Three strictly correlated electrons in a dot of 15 squares

In the continuous plane, the density ρ is constant on unit squares, listed with their lowest corners: A (1,0) 0.35, B (1,1) 0.3, C (0,2) 0.2, D (1,2) 0.2, E (2,2) 0.25, F (3,2) 0.25, G (0,3) 0.15, H (1,3) 0.15, J (2,3) 0.2, K (3,3) 0.2, L (4,3) 0.25, M (1,4) 0.15, P (2,4) 0.15, Q (1,5) 0.1, R (2,5) 0.1. Pairs at distance d repel with w = 1/d. V is the least mean repulsion of any plan, a joint distribution of the 3 positions with density ρ.

Bounds on V are rounded outwards (lower ones down, upper ones up). Gaps come from the printed numbers.

With ∫rρ = (6.5, 8.65) and ∫r²ρ = 48.50, the mean d² of a pair is at most (48.50 − 117.07/3) ≈ 9.48, which would need a fixed centre of mass. As w is falling and convex in d², V ≥ 0.974.

A plan on cell centres becomes a continuous one, with the same distances, when all particles slide together across their cells. This one gives V ≤ 1.147:
probability | cells | d² | repulsion, rounded
0.05 | ADK | 4, 13, 5 | 0.500 + 0.277 + 0.447 = 1.224
0.1 | AEP | 5, 17, 4 | 0.447 + 0.243 + 0.500 = 1.190
0.15 | AGJ | 10, 10, 4 | 0.316 + 0.316 + 0.500 = 1.132
0.05 | AHK | 9, 13, 4 | 0.333 + 0.277 + 0.500 = 1.110
0.05 | BFM | 5, 9, 8 | 0.447 + 0.333 + 0.354 = 1.134
0.1 | BHL | 4, 13, 9 | 0.500 + 0.277 + 0.333 = 1.110
0.05 | BJL | 5, 13, 4 | 0.447 + 0.277 + 0.500 = 1.224
0.1 | BKM | 8, 9, 5 | 0.354 + 0.333 + 0.447 = 1.134
0.1 | CEL | 4, 17, 5 | 0.500 + 0.243 + 0.447 = 1.190
0.05 | CER | 4, 13, 9 | 0.500 + 0.277 + 0.333 = 1.110
0.05 | CFP | 9, 8, 5 | 0.333 + 0.354 + 0.447 = 1.134
0.1 | DFQ | 4, 9, 13 | 0.500 + 0.333 + 0.277 = 1.110
0.05 | DFR | 4, 10, 10 | 0.500 + 0.316 + 0.316 = 1.132

For a lower bound, take any plan and round each coordinate up or down at random, independently and without bias, to a mesh of spacing h. That adds a variance of h²/6 on average, so if w″ ≤ κ the repulsion rises by at most κh²/6 for each pair and axis, or κh² in all. Lowering 1/d to (3c² − d²)/(2c³) for d < c makes κ = 2/c³. Whatever the plan, each cell's weight goes equally to its corners, giving node occupations m. So for any potential u on the nodes, the rounded plan costs at least the mesh bound, Σmu + min(repulsion − Σu), minimized over all their configurations. For h = 1 and c = 2.7, with an optimal u rounded:
y = 0, x = 1, 2: m = 0.0875, 0.0875; u = 0.041, 0.082
y = 1, x = 1, 2: m = 0.1625, 0.1625; u = 0.191, 0.249
y = 2, x = 0, 1, 2, 3, 4: m = 0.05, 0.175, 0.1875, 0.125, 0.0625; u = 0.154, 0.313, 0.391, 0.349, 0.189
y = 3, x = 0, 1, 2, 3, 4, 5: m = 0.0875, 0.175, 0.2, 0.225, 0.175, 0.0625; u = 0.188, 0.35, 0.448, 0.401, 0.249, 0.082
y = 4, x = 0, 1, 2, 3, 4, 5: m = 0.0375, 0.1125, 0.1625, 0.1375, 0.1125, 0.0625; u = 0.128, 0.255, 0.35, 0.317, 0.191, 0.051
y = 5, x = 1, 2, 3: m = 0.0625, 0.125, 0.0625; u = 0.133, 0.192, 0.158
y = 6, x = 1, 2, 3: m = 0.025, 0.05, 0.025; u = 0, 0.041, 0.017
Rounded down, Σmu is 0.783 and the minimum is 0.2317, with particles at (1, 1), (4, 3) and (1, 5).

Finer meshes, with upper bounds from sliding plans across cells of side h (the best of which stands for V in gap/V), give
h | nodes | c | mesh bound | κh², rounded up | V ≥ | V ≤ | gap/V | time
1 | 27 | 2.7 | 1.014 | 0.102 | 0.912 | 1.147 | 22% | 0.03 s
1/2 | 83 | 2.5 | 1.051 | 0.032 | 1.019 | 1.099 | 7.3% | 0.1 s
1/3 | 169 | 2.4 | 1.062 | 0.017 | 1.045 | 1.092 | 4.3% | 0.8 s
1/4 | 285 | 2.3 | 1.0705 | 0.0103 | 1.0602 | 1.0895 | 2.7% | 2 s

Averages over the finest plan (uncertified):
one electron in | the others' centre | nearest neighbour
A, around (1.5, 0.5) | (2.4, 3.5) | 2.7
B, around (1.5, 1.5) | (2.7, 3.7) | 2.4
C, around (0.5, 2.5) | (2.8, 3.4) | 2.4
D, around (1.5, 2.5) | (2.6, 3.1) | 2.3
E, around (2.5, 2.5) | (1.7, 3.4) | 2.3
F, around (3.5, 2.5) | (1.5, 3.3) | 2.3
G, around (0.5, 3.5) | (2.7, 2.4) | 2.4
H, around (1.5, 3.5) | (2.8, 2.1) | 2.3
J, around (2.5, 3.5) | (2.0, 2.4) | 2.3
K, around (3.5, 3.5) | (1.4, 2.0) | 2.3
L, around (4.5, 3.5) | (1.6, 2.6) | 2.7
M, around (1.5, 4.5) | (2.6, 2.4) | 2.5
P, around (2.5, 4.5) | (1.7, 2.1) | 2.3
Q, around (1.5, 5.5) | (2.2, 2.3) | 2.9
R, around (2.5, 5.5) | (1.9, 2.3) | 3.0